Two-sided bounds on the ionization energies of HSeOH

HSeOH is a chain H–Se–O–H′ with dihedral angle τ (0° is cis), with z pointing from Se to O and H in the yz plane on the +y side. It has Se–H = 1.49 Å, Se–O = 1.83 Å, O–H′ = 0.97 Å, ∠HSeO = 97°, ∠H′OSe = 106° and τ = 91°. Ĥ is the Coulomb Hamiltonian of 8 electrons (36 more are frozen) in 8 orbitals: 19a² 20a² 21a² 22a² of Hartree–Fock (RHF) in cc-pVDZ, and the span of their 4 most occupied MP2 natural virtuals. Its rounded integrals define a finite-basis problem, not the continuum one. Energies are in eV, with totals counted from E(RHF) = −2475.803 Eh. The Fock levels are 19a −15.69 (52% on O), 20a −14.40 (75% on O), 21a −12.32 (43% on Se), 22a −9.64 (94% on Se), 23a 8.62 (60% on Se), 24a 10.22 (54% on Se), 25a 18.69 and 26a 27.35. Percentages are uncertified weights of orbitals on atoms and, below, of vectors in excitations i → a of the RHF determinant (only the largest are listed).

ψ is the lowest of 1764 ¹A states (in C₁). Bound the vertical ionization energies I₁ ≤ I₂ ≤ …, counted within each symmetry, to ²A states of HSeOH⁺ in the same orbitals, with trial spaces of up to n + 1 holes and n particles (1h, 2h1p, …) and sharp floors under higher levels. Bounds are rounded outwards. Widths are taken from the printed bounds; other table entries, intermediate steps and diagnostics use unrounded values.

As exceptions, the intervals for I + ε and comparisons between bounds come from the printed numbers. In the tables, the Ritz value θ₁ is an upper bound, and so is rounded up.

A converged Temple bound fixes ψ's energy at −1.8713. Counted from there, Ritz values θ_j are upper bounds on I_j. Let W be the Gram matrix of their residuals, with W₁₁ = σ₁². Let β_m be level m + 1, rounded down after an untimed diagonalization and proved by a Cholesky factorization, so that I_(m+1) ≥ β_m. If θ_m < β_m, the eigenvalues of the m×m matrix θ_j δ_jk − W_jk/√((β_m − θ_j)(β_m − θ_k)) are lower bounds on I₁ to I_m (Lehmann; Temple for m = 1).

²A has 2352 states, beginning with 95% 22a hole, 79% 21a hole, 81% 20a hole and 83% 19a hole, and β₁ = 11.45, β₂ = 13.50 and β₃ = 14.91. The bare 22a hole has θ = 9.636 + 1.871, and 8.2% of its variance is from 2h1p terms; its largest part is 8.1% 20a 21a 22a → 24a 26a. At 3h2p, θ₁ = 9.629, θ₂ = 11.578, W₁₁ = 4.358, W₂₂ = 8.565 and |W₁₂| = 0.1858. Temple gives I₁ ≥ 9.629 − 4.358/(11.45 − 9.629) ≈ 7.23. For m = 2 the diagonal is 9.629 − 4.358/3.871 = 8.50 and 11.578 − 8.565/1.922 = 7.12, and the coupling 0.1858/√(3.871×1.922) = 0.0681, so I₁ ≥ 7.11 and I₂ ≥ 8.50.
space | size | ms | θ₁ | σ₁ | I₁ ≥ (m = 1) | I₁ ≥ (m = 2) | I₁ ≥ (m = 3) | I₂ without β₁ | I₃ without β₂
1h | 4 | 20 | 11.51 | 9.07 | – | – | – | ≤ 14.20 | ≤ 16.27
2h1p | 68 | 19 | 11.20 | 8.61 | −276 | −26.52 | −121 | [−8.44, 12.44] | [−3.49, 14.57]
3h2p | 412 | 35 | 9.63 | 2.09 | 7.23 | 7.11 | 7.24 | [8.79, 11.58] | [9.72, 13.62]
4h3p | 1176 | 290 | 9.61 | 1.76 | 7.92 | 8.81 | 9.01 | [11.08, 11.47] | [12.59, 13.53]
5h4p | 1940 | 1600 | 9.5725 | 0.216 | 9.5475 | 9.5605 | 9.5636 | [11.408, 11.455] | [13.414, 13.508]
6h5p | 2284 | 2500 | 9.5723 | 0.165 | 9.5577 | 9.5653 | 9.5671 | [11.4511, 11.4532] | [13.5009, 13.5064]
At 4h3p, m = 3 is 2.8 times as tight as Temple.

The best bounds, including those from β, compare with Koopmans' theorem (ε is the Fock level, as rounded) as follows, for the distinct tabulated levels enclosed to within 2 eV:
state | largest part | I | width/I | Koopmans' −ε | I + ε
1 ²A | 95% 22a hole | [9.5671, 9.5723] | 0.054% | 9.64 | [−0.0729, −0.0677]
2 ²A | 79% 21a hole | [11.4511, 11.4532] | 0.018% | 12.32 | [−0.8689, −0.8668]
3 ²A | 81% 20a hole | [13.5009, 13.5064] | 0.041% | 14.40 | [−0.8991, −0.8936]